Stark shift of 1-pyrroline at 80 kV/cm

Treat 1-pyrroline (SMILES C1=NCCC1), in one puckered conformation, as a rigid rotor with principal axes a, b and c, ignoring nuclear spin and any torsion or inversion (whose tunnelling can average away a component of a real dipole). Its calculated dipole (B3LYP/def2-SVPD) is 2.21 D along the a axis, 0.22 D along the b axis and 0.18 D along the c axis. With no angular momentum about the field, a state is a function of the field's direction n = (x, y, z) in the frame (a, b, c). In GHz, with its rounded rotational constants, a coupling of 0.5034 per D·kV/cm and L = −i n×∇ on the unit sphere,

H = 7.729 L_x² + 7.373 L_y² + 4.095 L_z² − 89x − 8.9y − 7.2z.

Bound its lowest eigenvalue E, and how well 80 kV/cm orients the dipole. All claims are about this model, not about experiment.

Bounds, including derived ones and any figure marked "at least", are rounded outwards (lower ones down, upper ones up), and the field term's minimum is rounded down. Gaps and percentages come from the printed bounds.

The field term alone gives E ≥ −89.7333. To use the kinetic energy, take Barta's bound E ≥ min Hψ/ψ with ψ = exp(k·n). The linear part of this local energy is (11.468k_x − 89)x + (11.824k_y − 8.9)y + (15.102k_z − 7.2)z, and the rest is −7.729(n×k)_x² − 7.373(n×k)_y² − 4.095(n×k)_z². Cancelling the linear part, with k ≈ (7.76, 0.753, 0.477), proves E ≥ −451, worse than before. The better choice k = (2.25, 0.2, 0.167) has

Hψ/ψ ≈ −63.197x − 6.535y − 4.678z − 0.369x² + 3.686xy + 5.541xz − 20.946y² + 0.516yz − 37.635z².

Add 37.86(x² + y² + z² − 1), which is zero, and complete the squares:

37.49(x + 0.04915y + 0.0739z − 0.8428)² + 16.82(y + 0.007251z − 0.1019)² + 0.01942(z + 0.4352)² − 64.671.

Done in exact fractions, this gives E ≥ −64.68.

From above, k = (2.8, 0.3, 0.2) has |⟨n⟩| = coth 2|k| − 1/(2|k|) = 0.822916, with |k| = 2.82312, and energy (0.822916/2.82312)(5.734·2.8² + 5.912·0.3² + 7.551·0.2² − 89·2.8 − 8.9·0.3 − 7.2·0.2). Hence E ≤ −60.49.

For a convergent ladder, keep the spherical harmonics up to J, and within the rest replace the field term by its minimum, about −89.7333. That lowers H and leaves only shell J + 1 coupled; higher shells lie above 4.095(J + 2)(J + 3) − 89.7333. At J = 0 the coupled levels solve E = −89²/[3(−78.27 − E)] − 8.9²/[3(−77.91 − E)] − 7.2²/[3(−74.63 − E)], and the bound is the least of all these.

J | lower | Ritz (upper) | gap/|E| | time
0 | −105 | 0 | 173% | 8 ms
1 | −88 | −46 | 69% | 8 ms
2 | −68.1 | −58.0 | 17% | 8 ms
3 | −61.15 | −60.39 | 1.3% | 9 ms
4 | −60.721 | −60.684 | 0.061% | 9 ms
5 | −60.7051 | −60.7038 | 0.0021% | 8 ms
6 | −60.704649 | −60.704623 | 4.3×10⁻⁵% | 10 ms
7 | −60.704643 | −60.704641 | 3.3×10⁻⁶% | 10 ms

So the exponentials miss E by 6.5% from below and 0.35% from above, and the ladder passes them at J = 3 and J = 4. Second-order perturbation theory, −(89²/11.468 + 8.9²/11.824 + 7.2²/15.102)/3 = −234, is too low by at least 170. Harmonic libration about the field, with quanta 27.19 and 36.38, gives half their sum less 89.7333, or −57.95, too high by at least 2.7. Taken alone, the dipole along a gives [−60.132, −60.131], the dipole along b gives [−1.9949, −1.9948] and the dipole along c gives [−1.0875, −1.0874]; their sum is too low by at least 2.5.

E is concave in the field, and its slope against the relative field is −√(89² + 8.9² + 7.2²)⟨cos⟩, for the angle between dipole and field. At 79.2 and 80.8 kV/cm it is at least −59.96734 and −61.44276, against at most −60.70464 midway. So (−59.96734 + 60.70464)/0.01 ≤ √(89² + 8.9² + 7.2²)⟨cos⟩ ≤ (−60.70464 + 61.44276)/0.01, and for 1-pyrroline ⟨cos⟩ lies in [0.82165, 0.82258]. The last Ritz state has ⟨n⟩ = (0.816, 0.081, 0.059), uncertified, for a dipole along (0.992, 0.099, 0.08). The next eigenvalue of this H, 11.468 above E without a field, lies in [−30.75750, −30.75748] by the last row's matrices, which is 29.9471 to 29.9472 above it.

Gaps and ratios use the printed bounds unless stated. Intermediate decimals and uncertified values are each rounded from full precision. The comparisons with E use the table's best bounds, which are tighter than the worked exponentials'.